Classical Heisenberg spins on the close-packed bilayer, with J₁ and J₁′

The infinite close-packed bilayer consists of the integer points (x, y, z) with z = 0 or 1 and x − y ≡ z mod 3, with metric R² = x² + xy + y² + 2z². Each site has a classical unit vector S in three dimensions, and H = Σ J Sᵢ·Sⱼ, counting each pair once, with couplings labelled by symmetry class.

class | R² | example | pairs per site
1 | 3 | (0,0,0) to (1,1,0), Δz = 0 | 3
1′ | 3 | (0,0,0) to (1,0,1), Δz = ±1 | 3/2

Bound the ground-state energy per site, E₀, for (J₁, J₁′) = (12, 11), (8, 3) and (1, −1).

Decimal bounds are rounded outwards (lower ones down, upper ones up). The field that saturates the spins is rounded up, and gaps come from the printed bounds.

The Luttinger–Tisza method relaxes |S| = 1 on every site to ⟨|S|²⟩ = 1 on average. The energy is then a quadratic form in Fourier modes, so E₀ ≥ min λ(k), where λ is the lowest eigenvalue of Λ = ½ Σ J e^(ik·r), summed over the separations r from one sublattice to another. Here k·r = ux + vy, and the sublattices are those of (0,0,0) and (1,0,1). The nonzero upper entries are
Λ₁₁ = Λ₂₂ = J₁(cos(2u−v) + cos(u+v) + cos(u−2v))
Λ₁₂ = (1/2)J₁′(e^(iu) + e^(−iv) + e^(i(−u+v)))

Symmetric points of the zone, with some exact eigenvalues, are:
k₁ = (0°, 0°): (6J₁ − 3J₁′)/2, (6J₁ + 3J₁′)/2
k₂ = (120°, 0°): −3J₁/2 (×2)
k₃ = (120°, 60°): (−2J₁ − J₁′)/2, (J₁′ − 2J₁)/2

For (12, 11), in terms of each class's mean C = ⟨Sᵢ·Sⱼ⟩, the energy per site is E = 36C₁ + (33/2)C₁′ ≥ −105/2. A squared sum of the spins a, b, c, … of a cluster is never negative, and averaging it over the cluster's symmetry images constrains these means. Brackets give the classes of its pairs. Elaborate squares can do better than simple ones, but are listed only where they match the best bound from λ.
On the equilateral triangle a (0,0,0), b (1,1,0), c (−1,2,0) [all pairs in class 1], ⟨|a + b + c|²⟩ = 3 + 6C₁, so L₁ = 1 + 2C₁ ≥ 0.
On the regular tetrahedron a (2,−1,0), b (0,0,0), c (1,1,0), d (1,0,1) [ab, ac, bc in class 1; ad, bd, cd in 1′], ⟨|a + b + c + d|²⟩ = 4 + 6C₁ + 6C₁′, so L₂ = 2 + 3C₁ + 3C₁′ ≥ 0. So E + 83/4 = (39/4)L₁ + (11/2)L₂ ≥ 0.
In floating point, λ = 39/2, −18, −35/2 at the symmetric points. The least found is −19.2604, at k = (104.2°, −3.3°). A grid of N steps along each reciprocal period misses at most B(2π/N)²/8, where B sums bounds on Λ's second derivatives in those phases. With B = 166/3, the grids N = 8, 64, 8192 (refined only where needed, in interval arithmetic) have the least λ = −19.2487, −19.2594, −19.2604, and so prove E₀ ≥ −23.6, −19.327, −19.2605, in 1 s.
Coplanar spins at azimuth k·r + φ on the site at r (one φ for each sublattice), with k = (105.7°, 0°), φ = (0°, 180°), all at polar angle 90° (as whenever none is given), have C = (−0.46492, −0.15293) and E ≤ −19.2604. So −19.2605 ≤ E₀ ≤ −19.2604. Relative to the size of the upper bound, the gaps were 173% (bonds), 7.7% (squares) and 0.00052% (Luttinger–Tisza, all from the grid and rounding). The lower bound used only ⟨|S|²⟩ = 1, so it holds for every mode. The uniform mode has eigenvalue 105/2, so at magnetization M, E ≥ −19.2605 + 71.7605M², and a field h ≥ 143.53, which adds −hM, saturates the spins.

For (8, 3), E = 24C₁ + (9/2)C₁′ ≥ −57/2. Better, E + 51/4 = (39/4)L₁ + (3/2)L₂ ≥ 0.
Here λ = 39/2, −12, −19/2 at the symmetric points. The least found is −12.1406, at k = (112.8°, −4.9°). With B = 34, the grids N = 8, 64, 8192 have the least λ = −11.9350, −12.1401, −12.1406, and so prove E₀ ≥ −14.6, −12.182, −12.1407, in 0.4 s.
Coplanar spins with k = (114°, 0°), φ = (0°, 180°) have C = (−0.49420, −0.06218) and E ≤ −12.1406. So −12.1407 ≤ E₀ ≤ −12.1406. The gaps were 135% (bonds), 5.0% (squares) and 0.00082% (Luttinger–Tisza, all from the grid and rounding).

For (1, −1), E = 3C₁ − (3/2)C₁′ ≥ −9/2.
On the sites of L₂, L₃ = ⟨|2a + 2b + 2c − d|²⟩ = 13 + 24C₁ − 12C₁′ ≥ 0. So E + 13/8 = (1/8)L₃ ≥ 0.
Here λ = 3/2, −3/2, −3/2 at the symmetric points. The least found is −13/8, at k = (102.8°, −3.7°).
Coplanar spins with k = (104.5°, 0°), φ = (0°, 0°) have C = (−0.45846, 0.16641) and E ≤ −1.6249. So −13/8 ≤ E₀ ≤ −1.6249. The gaps were 177% (bonds) and 0.0062% (squares, at the level of rounding).